Freezing one spin at a time: a lower bound for a 12-site piece of the triangular lattice in the attractive Hubbard model

The sites, with one orbital each, lie on a triangular grid:

   1   2
 3   4   5   6
   7       8   9
    10  11  12

The 20 nearest-neighbour bonds are 1–2, 3–4–5–6, 8–9, 10–11–12, 1–3, 1–4, 2–4, 2–5, 3–7, 4–7, 5–8, 6–8, 6–9, 7–10, 8–11, 8–12 and 9–12. The Hamiltonian is H = −t Σ hᵢⱼ + Σ εᵢnᵢ + U Σ nᵢ↑nᵢ↓, where hᵢⱼ = Σσ (c†ᵢσ cⱼσ + h.c.) hops along a bond. Here t = 1 and U = −2, so energies are in units of t. The site energy εᵢ is 2 on sites 7 and 11, and 0 elsewhere.

We bound E₀, the lowest energy of this finite lattice model with 10 electrons, from below using only 12×12 matrices.

Bounds are rounded outwards (lower ones down, upper ones up), unless marked “about”. Gaps and percentages come from the printed numbers.

The one-electron levels are −3.442, −2.782, −1.134, −0.516, −0.224, 0.421, 0.768, 1.541, 1.554, 1.896, 2.684 and 3.234, so 10 free electrons close a shell below a gap of 0.645. Minimizing the one-body part and the interaction separately gives about −26.20. From above, the best determinant found gives −21.284 and a Lanczos vector of spin 0 over 627,264 determinants gives E₀ ≤ −21.681, a correlation energy of 0.397.

Every multiplet has a state with five electrons of each spin. Write H = H↑ + H↓, where H↑ has the up spins' one-body terms and half of the interaction. The down electrons don't move in H↑ (a Falicov–Kimball model), so its minimum is found by freezing them on five sites, lowering those by 1, and filling the lowest five levels. H↓ has the same minimum. There are 792 patterns, in 406 symmetry classes, and all were bounded in interval arithmetic in 0.02 s. These are the lowest eight and the highest two. A bond is cut if just one of its ends holds a frozen electron.

frozen on | equivalent patterns | bonds cut | moving electrons there | energy ≥
{2, 3, 6, 10, 12} | 1 | 14 | 3.48 | −11.2751
{2, 3, 5, 10, 12} | 2 | 13 | 3.37 | −11.1952
{3, 4, 6, 10, 12} | 2 | 14 | 3.33 | −11.1052
{2, 3, 5, 6, 10} | 2 | 11 | 3.18 | −11.0801
{2, 3, 4, 10, 12} | 2 | 12 | 3.22 | −11.0594
{1, 2, 3, 10, 12} | 2 | 10 | 3.20 | −11.0505
{2, 3, 6, 8, 10} | 2 | 14 | 3.28 | −11.0398
{1, 3, 6, 10, 12} | 2 | 12 | 3.20 | −11.0358
{4, 5, 7, 8, 11} | 1 | 12 | 2.07 | −9.8797
{1, 4, 7, 8, 11} | 2 | 13 | 2.13 | −9.8150

With {2, 3, 6, 10, 12} frozen, the filled levels are −3.806, −3.206, −1.849, −1.269 and −1.145, and the next is 0.127. Before rounding, the filled levels add up to the table's first energy, so E₀ ≥ 2×(−11.2751) = −22.5502. That closes 81% of the distance from −26.20 to the upper bound and leaves 219% of the correlation energy.

Nothing yet makes the frozen and the moving electrons share one density, as the two spins do at Sᶻ = 0 in any multiplet. Adding Σ wᵢ(nᵢ↑ − nᵢ↓) to H↑ and subtracting it from H↓ leaves H unchanged, and keeps the halves mirror images. A moving electron now pays wᵢ and a frozen one −wᵢ. The table gives mean densities per spin and site for the pattern above, each rounded on its own, and tuned values of w, with w₁ = 0.

equivalent sites | frozen | moving | trial state | w
1, 9 | 0 | 0.21 | 0.25 | 0
2, 6 | 1 | 0.63 | 0.54 | −0.19
3, 12 | 1 | 0.68 | 0.64 | −0.29
4, 8 | 0 | 0.27 | 0.30 | 0
5 | 0 | 0.30 | 0.43 | −0.14
7, 11 | 0 | 0.13 | 0.12 | 0.14
10 | 1 | 0.86 | 0.87 | −0.49

lowest patterns now | bonds cut | filled levels' sum ≥ | Σw over the pattern | energy ≥
{2, 3, 6, 10, 12} | 14 | −12.3619 | −1.45 | −10.9119
{1, 5, 7, 9, 11} | 16 | −10.7688 | 0.14 | −10.9088
{2, 3, 6, 8, 10} | 14 | −12.0681 | −1.16 | −10.9081
{3, 4, 6, 10, 12} | 14 | −12.1661 | −1.26 | −10.9061
{2, 4, 6, 8, 10} | 14 | −11.7758 | −0.87 | −10.9058
{1, 3, 5, 8, 10} | 13 | −11.8245 | −0.92 | −10.9045

So E₀ ≥ 2×(−10.9119) = −21.8238, and the gap shrinks by 84%, to 36% of the correlation energy. For other U and electron numbers N the same steps give:

U | N | a lowest pattern at w = 0 | bonds cut | E₀ ≥ | with tuned w | E₀ ≤ (determinant)
−4 | 10 | {2, 3, 6, 10, 12} | 14 | −29.941 | −28.910 | −27.451
0.5 | 10 | {1, 4, 7, 8, 11} | 13 | −15.539 | −15.099 | −15.035
2 | 10 | {1, 4, 7, 9, 11} | 13 | −13.922 | −12.574 | −11.677
4 | 10 | {1, 4, 7, 9, 11} | 13 | −12.340 | −10.512 | −8.256
8 | 10 | {1, 5, 7, 9, 11} | 16 | −10.474 | −8.192 | −5.095
16 | 10 | {1, 2, 7, 9, 11} | 13 | −8.743 | −6.208 | −3.351
−2 | 4 | {4, 8} | 10 | −13.947 | −13.554 | −13.358
−2 | 6 | {4, 8, 10} | 12 | −17.217 | −16.988 | −16.432
−2 | 8 | {3, 5, 10, 12} | 12 | −20.069 | −19.769 | −19.165
−2 | 12 | {1, 3, 5, 6, 10, 12} | 14 | −23.655 | −23.117 | −22.372
−2 | 14 | {1, 2, 3, 6, 9, 10, 12} | 12 | −24.110 | −23.636 | −23.046
−2 | 16 | {1, 2, 3, 4, 6, 9, 10, 12} | 11 | −23.981 | −23.570 | −23.054